Raising a lower bound one Pauli string at a time: 10 electrons in 8 orbitals of acrylamide with its C3–O bond stretched to 1.40 Å

Acrylamide (C₃H₅NO, SMILES C=CC(N)=O, with its heavy atoms numbered from the left), with its C3–O bond stretched from 1.21 to 1.40 Å. It lies in the xy plane. Bond lengths in Å: C1–C2 1.32; C3–N 1.36. We keep 10 electrons in 8 localized RHF/6-31G orbitals, and freeze the other 28. Filled in the mean field: 1 = σ(C3–O), 2 = s(O), 3 = πz(C3–O), 4 = p(O), 5 = πz(C1–C2). Empty: 6 = πz*(C1–C2), 7 = πz*(N–C3–O), 8 = σ*(C3–O).

We keep only the states in which each of the orbital pairs (1, 8), (3, 7) and (5, 6) holds one up and one down electron. Orbitals 2 and 4 stay full. Each electron is then a qubit, which is 0 in the first orbital of its pair and 1 in the second. Qubits 1, 2 and 3 are the pairs' up electrons, and 4, 5 and 6 their down electrons. Leaving out states can only raise the energy, so a lower bound for these qubits is not one for the whole active space. In Pauli strings, with rounded coefficients in millihartree and without its constant or any very small terms, H is defined as the average of this sum and its image under the exchange of qubits 1 ↔ 4, 2 ↔ 5 and 3 ↔ 6:
294 X1 − 1026 Z1 − 160 X2 − 479 Z2 − 21 X3 − 341 Z3 − 168 X1X2 − 138 X1Z2 + 13 Y1Y2 + 2 Z1X2 − 9 Z1Z2 − 25 X1X3 + 5 X1Z3 + 3 Z1X3 + 190 X1X4 + 6 X1Z4 + 13 Z1Z4 − 222 X1X5 − 172 X1Z5 − 5 Z1X5 + 8 Z1Z5 − 24 X1X6 + 6 X1Z6 + 3 Z1X6 + 28 X2X3 + 3 X2Z3 − 3 Y2Y3 + 22 Z2X3 + 2 Z2Z3 + 107 X2X5 + 166 X2Z5 + 72 Z2Z5 + 25 X2X6 − 5 X2Z6 + 30 Z2X6 − 5 Z2Z6 + 133 X3X6 − 37 X3Z6 + 9 Z3Z6

E₀ is the lowest eigenvalue of this H. Its energy is linear in the moments, the expectation values of Pauli strings. As H is real, we can take the state to be real, so that strings with an odd number of Y's have moment zero. We also average the state over the exchange, so that a string and its image have the same moment. Minimizing ⟨H⟩ over all values of the moments that meet a chosen set of necessary conditions is a semidefinite program, and gives a lower bound (the moment or sum-of-squares hierarchy, or bootstrap).

The conditions that we impose are:
- Box bounds: every moment is within ±1.
- The square O†O has ⟨O†O⟩ ≥ 0 for every real combination O of the operators in a chosen basis, so that their moment matrix ⟨A†B⟩ is positive semidefinite. The basis can hold 1 and any string on one or two qubits, times i if it has an odd number of Y's. Products follow from X² = Y² = Z² = 1, XY = iZ, YZ = iX and ZX = iY. A moment enters the program when it first appears in H or in a condition, so a larger basis can bring new unknowns. So we test a candidate on the known part of its matrix, leaving out the operators whose products with it are new moments.

This H is small enough to diagonalize, so we do that first. To make a trial state, we take the main kets of the exact lowest state, and optimize and round their amplitudes. This trial state, which we don't normalize, gives an upper bound. Its kets give the qubits in order, with Z = 1 on 0 and Z = −1 on 1.
ψ = 500|000000⟩ − 94|001001⟩ − 62|010010⟩ − 41|100100⟩ − 39|010000⟩ − 39|000010⟩ + 35|010100⟩ + 35|100010⟩ + 22|110000⟩ + 22|000110⟩ + 11|011011⟩ + 9|110010⟩ + 9|010110⟩ + 8|001000⟩ + 8|000001⟩ + 8|101101⟩ − 7|100000⟩ − 7|011000⟩ − 7|000100⟩ + 7|110110⟩ + 7|011001⟩ − 7|011101⟩ − 7|000011⟩ + 7|001011⟩ − 7|101011⟩ − 5|001010⟩ − 5|010001⟩ − 4|111001⟩ − 4|001111⟩ − 3|011010⟩ − 3|010011⟩ − 2|111111⟩
Its energy is U ≈ −1834.082, and its correlation energy, counted from its first ket, is 78. By the gap we mean U minus the lower bound, and by a gain or loss a rise or fall of the lower bound. We also use E₀ to judge our progress and decide when to stop.

We start with these operators in the basis:
Basis: 1, X1, iY1, Z1, X2, iY2, Z2, X3, iY3, Z3, X4, iY4, Z4, X5, iY5, Z5, X6, iY6, Z6
The bound is then −1849.98.

At each step we look for single operators or small groups that would rule out the current minimizer, and shortlist them, mainly by cheap estimates that use ψ. We try each candidate by solving again, and keep the one that raises the bound most per operator. Those that we show or work through are picked afterwards: the winner, and a sample that favours large gains and violations. Choices are made before rounding, and ties or very near ties are broken arbitrarily. Gains, losses and computed bounds follow from the rounded gaps, so a very small gain or loss shows as zero. Moments, matrix entries, weights and other diagnostics are each rounded from unrounded values, so they can disagree in the last digits, or show as zero when small. Numbers are computed in floating point unless they are called proved. Proved bounds are rounded outwards, and the windows between them come from the printed numbers, as do percentages. By the minimizer we mean the optimal moments, taken near their analytic centre if they aren't unique.

The dual solution is a certificate: it writes ⟨H⟩ as the bound plus nonnegative terms, such as weighted squares. A term's slack is its value in ψ, so the slacks add up to the gap and show where the bound, or ψ, falls short. In a tight certificate, an operator's square can therefore have a large weight only if the operator nearly annihilates ψ. A certificate's split into squares isn't unique, so squares that we quote in different places can come from different splits. If a square averages to −v at the minimizer, forcing it up to zero should raise the bound by about kv²/2, where k is its stiffness. A new operator often gains more than that, since it allows other squares too. One extra solve gives the stiffness of every square: 1/k = gᵀ(∇²Φ)⁻¹g, where g is the gradient of that average with respect to the independent moments, and Φ = −μ Σ log det is the interior-point solver's barrier, summed over the blocks and scalar inequalities, at the central path's point with μ = gap/200.

Step 1. The gap is 15.90. We try 30 candidates, and show 7.
Terms with most slack, taking at most one from each block: the square of X2 + X5 + 0.89 Z2 − 1.47 + … with weight 45 has 7.9.
add | lowest eigenvector of the enlarged matrix | eigenvalue −v | eigenvector's square in ψ | k | kv²/2 | gain
iX2Y5 | 0.6 Z2 + 0.6 Z5 + 0.4 iX2Y5 − 0.2 + … | −0.19 | 0.052 | 390 | 7.0 | 10.21
X2Z5 | 0.7 X2 + 0.5 iY2 − 0.4 X2Z5 − 0.3 iY5 + … | −0.11 | 0.038 | 920 | 5.6 | 9.39
Y2Y5 | 0.4 Z2 + 0.4 Z5 + 0.3 Y2Y5 − 0.8 + … | −0.10 | 0.017 | 2000 | 10 | 9.75
iY2Z5 | 0.7 iY2 + 0.4 X2 − 0.4 iY2Z5 + 0.3 X5 + … | −0.12 | 0.030 | 900 | 6.5 | 8.42
iZ2Y5 | 0.7 iY5 + 0.4 X5 − 0.4 iZ2Y5 + 0.3 X2 + … | −0.12 | 0.030 | 900 | 6.5 | 8.42
iX3Y6 | 0.6 Z3 + 0.6 Z6 + 0.4 iX3Y6 − 0.2 + … | −0.19 | 0.027 | 370 | 6.7 | 3.15
iZ3Y6 | 0.7 iY6 + 0.4 X6 − 0.4 iZ3Y6 + 0.3 X3 + … | −0.11 | 0.009 | 920 | 5.6 | 3.13
We keep iX2Y5.

Step 2. The gap is 5.69. We try 29 candidates, and show 7.
Terms with most slack: the square of X3 + X6 + 0.67 iY6 + 0.86 + … with weight 15 has 2.4.
The off-diagonal moments that lower the minimizer's energy most, relative to ψ, are ⟨X1X5⟩ = 0.138 (0.118 in ψ; coefficient −222 in ⟨H⟩, counting every term with this moment), ⟨X3X6⟩ = −0.393 (−0.361 in ψ; coefficient 133 in ⟨H⟩), ⟨X1X4⟩ = −0.158 (−0.147 in ψ; coefficient 190 in ⟨H⟩) and ⟨X2⟩ = −0.125 (−0.130 in ψ; coefficient −160 in ⟨H⟩).
The minimizer has ⟨Z3Z6⟩ = 0.69 (1.00 in ψ), ⟨Z3⟩ = 0.92, ⟨X3X6⟩ = −0.39 and ⟨Y3Y6⟩ = 0.39. For O = Z3 + Z6 + 0.7 iX3Y6 − 1.7,
⟨O†O⟩ = 5.38 + 2⟨Z3Z6⟩ − 1.4⟨Y3Y6⟩ − 6.8⟨Z3⟩ + 1.4⟨X3X6⟩ = 5.38 + 1.38 − 0.55 − 6.26 − 0.55 = −0.60, against 0.032 in ψ.
Adding iX3Y6 would bring in 5 new moments, and give the enlarged matrix the lowest eigenvalue −0.19, whose eigenvector's square has stiffness 420, which suggests a gain of 7.6, except that a gain can't exceed the gap. It gains 2.69.
Other candidates:
add | eigenvector | −v | in ψ | k | kv²/2 | gain
X3Z6, Z3X6 | 0.5 X3 − 0.5 X6 + 0.4 iY3 − 0.4 iY6 + … | −0.18 | 0.016 | 310 | 5.0 | 2.69
iY3X6 | 0.6 Z6 + 0.6 Z3 + 0.4 iY3X6 − 0.3 + … | −0.19 | 0.024 | 420 | 7.6 | 2.69
iY3Z6 | 0.7 iY3 + 0.4 X3 − 0.4 iY3Z6 + 0.3 X6 + … | −0.11 | 0.009 | 1000 | 6.1 | 2.66
Z3X6 | 0.7 X6 + 0.4 iY6 − 0.4 Z3X6 − 0.3 iY3 + … | −0.11 | 0.009 | 1000 | 6.1 | 2.64
iZ3Y6 | 0.7 iY6 + 0.4 X6 − 0.4 iZ3Y6 + 0.3 X3 + … | −0.11 | 0.009 | 1000 | 6.1 | 2.66
Z3Z6 | 0.5 Z3 + 0.5 Z6 − 0.5 Z3Z6 − 0.5 + … | −0.15 | 0.14 | 570 | 6.4 | 1.31
We keep iX3Y6.

Step 3. The gap is 3.00. We try 29 candidates, and show 11.
The minimizer has ⟨Z1Z4⟩ = 0.877 (0.97 in ψ), ⟨Z1⟩ = 0.968 and ⟨Y1Y4⟩ = 0.19. For O = iY1 + 0.5 X1 − 0.5 iY1Z4 − 0.2 iY4,
⟨O†O⟩ = 1.54 − 2⟨Z1⟩ − 0.4⟨Y1Y4⟩ + 0.5⟨Z1Z4⟩ = 1.540 − 1.936 − 0.076 + 0.439 = −0.033, against 0.012 in ψ.
Adding iY1Z4 would bring in 6 new moments, and give eigenvalue −0.028 and stiffness 14000, so we expect 5.5, except that a gain can't exceed the gap. It gains 1.76.
Gains from other candidates: X1X4 → 0.74; X1Z4 → 1.49; X1Z4 and iY1Z4 → 1.86; iY1X4 → 0.94; Y1Y4 → 1.00; Z1X4 and iZ1Y4 → 1.86; iZ1Y4 → 1.76; Z1Z4 → 0.94; iZ1Y5 → 1.38; iY2Z4 → 1.38.
We keep iY1Z4. The new certificate has iY1Z4 in the square of X4 + 0.95 iY4 − 0.15 iY1Z4 + 0.16 + …, with weight 465.

Step 4. The gap is 1.237. We try 29 candidates, and show 9.
Terms with most slack: the square of X4 + 0.84 iY4 − 0.58 X2 + 0.7 + … with weight 190 has 0.70.
The minimizer has ⟨Z1Z5⟩ = 0.883 (0.94 in ψ), ⟨Z1⟩ = 0.971 and ⟨Z2⟩ = 0.943. For O = Z1 + Z5 − Z1Z5 − 1,
⟨O†O⟩ = 4 + 4⟨Z1Z5⟩ − 4⟨Z2⟩ − 4⟨Z1⟩ = 4.000 + 3.532 − 3.772 − 3.884 = −0.124, against 0.083 in ψ.
Adding Z1Z5 would bring in 10 new moments, and give eigenvalue −0.031 and stiffness 310, so we expect 0.15. It gains 0.041. The new minimizer satisfies this square mainly by moving ⟨Z1Z5⟩ from 0.883 to 0.915.
Other candidates:
add | eigenvector | −v | in ψ | k | kv²/2 | gain
X1Z4 | 0.5 iY1 + 0.5 X1Z4 + 0.5 X1 + 0.5 iY1Z4 + … | −0.0071 | 0.0010 | 13000 | 0.33 | 0.099
iY1X5 | 0.6 Z1 + 0.5 Z5 − 0.2 iY1X5 − 0.4 + … | −0.018 | 0.012 | 3000 | 0.49 | 0.518
X2X4 | 0.4 Z2 + 0.4 Z4 + 0.1 X2X4 − 0.8 + … | −0.0087 | 0.011 | 2000 | 0.076 | 0.050
X2Z4 | 0.7 X2 − 0.4 X2Z4 + 0.3 iY2 + 0.4 + … | −0.018 | 0.014 | 470 | 0.076 | 0.142
iY2X4 | 0.6 Z4 + 0.5 Z2 − 0.2 iY2X4 − 0.4 + … | −0.021 | 0.0089 | 3200 | 0.71 | 0.448
iZ2Y4 | 0.7 iY4 + 0.4 X4 − 0.3 iZ2Y4 + 0.3 Z4 + … | −0.016 | 0.0053 | 2200 | 0.28 | 0.246
Z2Z4 | 0.5 Z2 + 0.5 Z4 − 0.5 Z2Z4 − 0.5 + … | −0.031 | 0.020 | 310 | 0.15 | 0.041
Z2Z5 | 0.5 Z2 − 0.5 Z2Z5 + 0.4 Z5 − 0.5 + … | −0.0092 | 0.0023 | 2500 | 0.11 | 0.148
We keep iY1X5.

Step 5. The gap is 0.719. We try 30 candidates, and show 8.
The minimizer has ⟨X1X4⟩ = −0.1464, ⟨Y1Y4⟩ = 0.1730 and ⟨Z1Z4⟩ = 0.9750. For O = X1 − X4 + iY1Z4 − iZ1Y4,
⟨O†O⟩ = 4 − 4⟨X1X4⟩ − 4⟨Z1Z4⟩ − 4⟨Y1Y4⟩ = 4.0000 + 0.5856 − 3.9000 − 0.6920 = −0.0064, against 0.010 in ψ.
Adding iZ1Y4 would bring in the new moments ⟨Y1Y2Z4X5⟩ and ⟨Y1Y3Z4X6⟩, and give eigenvalue −0.0033 and stiffness 4000, so we expect 0.022. It gains 0.042.
Other candidates:
add | eigenvector | −v | in ψ | k | kv²/2 | gain
iZ1Y2 | 0.4 iY1Z4 + 0.4 iZ1Y2 + 0.4 X1 − 0.4 + … | −0.0080 | 0.0047 | 5000 | 0.16 | 0.107
X2X4 | 0.5 X4 + 0.5 iY4 − 0.4 X2 − 0.04 X2X4 + … | −0.00077 | 0.00075 | 86000 | 0.025 | 0.068
iY2X4 | 0.6 Z2 − 0.4 Z1 − 0.1 iY2X4 − 0.5 + … | −0.0024 | 0.0062 | 15000 | 0.043 | 0.132
Y2Y4 | 0.5 iY2 + 0.4 X2 + 0.4 Z4 − 0.07 Y2Y4 + … | −0.0018 | 0.0015 | 28000 | 0.045 | 0.070
X2X5 | 0.5 iX2Y5 + 0.4 X2X5 − 0.4 iY1 + 0.4 iY1Z4 + … | −0.0091 | 0.0056 | 370 | 0.015 | 0.061
iX4Y5, Y4Y5 | 0.5 iX4Y5 − 0.5 Y4Y5 − 0.4 Z4 + 0.3 Z1 + … | −0.0028 | 0.0032 | 17000 | 0.067 | 0.065
iZ4Y5 | 0.4 Z5 + 0.4 iZ4Y5 + 0.4 iY1Z4 − 0.4 + … | −0.0064 | 0.0071 | 3200 | 0.066 | 0.050
We keep iY2X4.

Step 6. The gap is 0.587. We try 33 candidates, and show 6.
Terms with most slack: the square of X4 + 0.89 iY4 − 0.42 X2 + 0.45 + … with weight 349 has 0.30.
add | eigenvector | −v | in ψ | k | kv²/2 | gain
iX1Y2, iY1X2 | 0.5 Z1 − 0.5 iX1Y2 + 0.5 iY1X2 − 0.4 Z2 + … | −0.010 | 0.0014 | 870 | 0.044 | 0.111
Z1X4 | 0.6 iY4 + 0.5 Z1X4 + 0.5 X1 + 0.4 iY1Z4 + … | −0.0063 | 0.0015 | 5400 | 0.11 | 0.066
iZ1Y4 | 0.5 X1 − 0.5 X4 − 0.5 iZ1Y4 + 0.5 iY1Z4 + … | −0.0057 | 0.0011 | 5000 | 0.081 | 0.065
X1X5 | 0.6 iY1X5 + 0.6 X1X5 − 0.2 X1 − 0.2 Z5 + … | −0.017 | 0.026 | 39 | 0.006 | 0.017
Y1Y5 | 0.5 Z1 − 0.5 Z4 − 0.5 Y1Y5 + 0.4 iY1X5 + … | −0.018 | 0.017 | 57 | 0.009 | 0.042
iY2Z4 | 0.5 iY1Z4 + 0.5 iY2Z4 + 0.4 Z2 − 0.3 + … | −0.0066 | 0.0036 | 1400 | 0.030 | 0.040
We keep Z1X4. The new certificate has Z1X4 in the square of iY4 + 0.95 X4 + 0.17 X1 + 0.07 Z1X4 + 0.07 + …, with weight 96, and its cross terms with Z1X4 supply 0.92 of the coefficient 6 of ⟨X1Z4⟩ in ⟨H⟩.

Step 7. The gap is 0.521. We try 29 candidates, and show 7.
add | eigenvector | −v | in ψ | k | kv²/2 | gain
iY1X2, Y1Y2, X2X4 | 0.4 iY1X2 + 0.4 iY2X4 + 0.4 Z1X4 − 0.4 Y1Y2 + … | −0.034 | 0.018 | 9.4 | 0.005 | 0.053
iZ1Y2 | 0.4 iY1Z4 + 0.4 iZ1Y2 + 0.4 Z2 − 0.4 + … | −0.0065 | 0.0045 | 2300 | 0.049 | 0.052
iZ1Y4 | 0.7 Z1X4 + 0.6 iZ1Y4 − 0.1 iY1 + 0.2 + … | −0.0016 | 0.0024 | 1000 | 0.001 | 0.017
X1X5 | 0.5 iY1X5 + 0.5 X1X5 + 0.4 iY4 − 0.3 Z4 + … | −0.028 | 0.016 | 16 | 0.006 | 0.014
X2X4 | 0.4 X1 + 0.4 iY2X4 + 0.4 X2X4 + 0.3 Z1X4 + … | −0.017 | 0.019 | 18 | 0.003 | 0.013
iZ2Y5 | 0.4 iY5 − 0.4 Z2 − 0.3 iZ2Y5 + 0.4 + … | −0.0024 | 0.0054 | 5600 | 0.016 | 0.016
iZ4Y5 | 0.4 iZ4Y5 + 0.4 Z2 − 0.3 iY1 − 0.5 + … | −0.0072 | 0.0064 | 1400 | 0.036 | 0.041
We keep iZ1Y2.

Step 8. The gap is 0.469. We try 29 candidates, and show 6.
add | eigenvector | −v | in ψ | k | kv²/2 | gain
X1X5 | 0.5 X1X5 + 0.5 iY1X5 − 0.4 Z4 + 0.3 + … | −0.018 | 0.011 | 42 | 0.007 | 0.012
Z1Z5 | 0.5 Z5 − 0.5 Z1Z5 + 0.4 Z1 − 0.4 + … | −0.0038 | 0.0016 | 1900 | 0.014 | 0.013
iY2Z3 | 0.6 X3 + 0.6 iY3 − 0.2 Z3 − 0.03 iY2Z3 + … | −0.00014 | 0.00035 | 1900000 | 0.019 | 0.030
iY2Z4 | 0.6 iY2 + 0.4 X2 − 0.3 iY2Z4 − 0.3 iY1Z4 + … | −0.0015 | 0.00070 | 20000 | 0.023 | 0.028
Z2X4, iZ2Y4 | 0.5 iZ2Y4 − 0.5 iY4 + 0.5 Z2X4 − 0.4 X4 + … | −0.0048 | 0.00049 | 1800 | 0.021 | 0.026
X3Z6, iY3Z6 | 0.5 iY3 − 0.5 iY3Z6 − 0.5 X3Z6 + 0.5 X3 + … | −0.0011 | 0.00017 | 25000 | 0.015 | 0.045
We keep iY2Z3.

With 8 operators added, the bound is −1834.521 and the gap is 0.439. We stop here, because little is left to gain in this way.

Putting every allowed operator into the basis would leave a gap of 0.261.

A cheaper search takes the candidate with the highest score per operator at each step, without trying the others. Let −v be the lowest eigenvalue that the candidate's block would have at the minimizer, and s the average in ψ of that eigenvector's square. From the same start, each score picks up to 8 operators, and stops sooner if it finds no candidate that fits. These are its picks, and the gap after each:
By the violation v: iX3Y6 → 12.75; iX2Y5 → 3.00; Z1Z4 → 2.063; Z1Z5 → 2.011; iX1Y4 → 1.561; iX1Y5 → 1.045; Y2Y5 → 0.934; Y1Y5 → 0.886.
By the relative violation v/(v + s): Z1Z3 → 15.28; Z2Z3 → 15.05; iY3Z6 → 12.74; iY1Z4 → 10.25; Y2Y5 → 1.597; iY2Z4 → 0.955; Z2Z5 → 0.858; iY1X4 → 0.673.
By their product v²/(v + s): iX3Y6 → 12.75; iX2Y5 → 3.00; X1Z4 and iY1Z4 → 1.138; X1Z5 and iY1Z5 → 0.881; Z1Z4 → 0.739; X2X5 → 0.700.
By the estimate kv²/2, capped at gap × v/(v + s): Z2Z5 → 10.70; Y3Y6 → 7.60; Z1Z4 → 6.65; X2X5 → 2.117; X1X4 → 1.671; iY1X5 → 1.194; Z2Z4 → 1.064; X2X4 → 0.989.
The search above left 0.439 after 8 operators.

The sum-of-squares certificate for the conditions that we chose, rounded to rational numbers and verified in exact arithmetic, proves E₀ ≥ −1834.522. These are some of its main squares:
weight | operator | slack
469 | X4 + 0.94 iY4 + 0.2 iY1 + 0.25 + … | 0.155
152 | X3 + 0.91 iY3 + 0.42 X6 − 0.16 Z3 + … | 0.100
94 | X2 + 0.98 iY2 + 0.58 Z5 − 0.92 + … | 0.123
42 | X1 + 0.95 iY1 − 0.28 X5 − 0.21 Z5 + … | 0.019
10 | iY5 + 0.89 X5 + 0.38 Z2 − 0.43 + … | 0.012
10 | iY6 + 0.94 X6 − 0.37 iY3 − 0.58 + … | 0.011
To see why X4 and iY4 go together, note that X4|000000⟩ = −iY4|000000⟩. So this ket of ψ is annihilated by X4 + iY4. Its square averages to 0.054 in ψ, against 1.0 for X4 alone.
Note that X3|000000⟩ = −iY3|000000⟩. So this ket of ψ is annihilated by X3 + iY3. Its square averages to 0.14 in ψ, against 1.0 for X3 alone.
Note that X2|000000⟩ = −iY2|000000⟩. So this ket of ψ is annihilated by X2 + iY2. Its square averages to 0.11 in ψ, against 1.0 for X2 alone.

With the trial state, we have proved −1834.522 ≤ E₀ ≤ −1834.081, a window of 0.441, or 0.57% of ψ's correlation energy. Our earlier diagonalization gave E₀ ≈ −1834.343, so the lower bound is off by 0.179 and the upper by 0.262.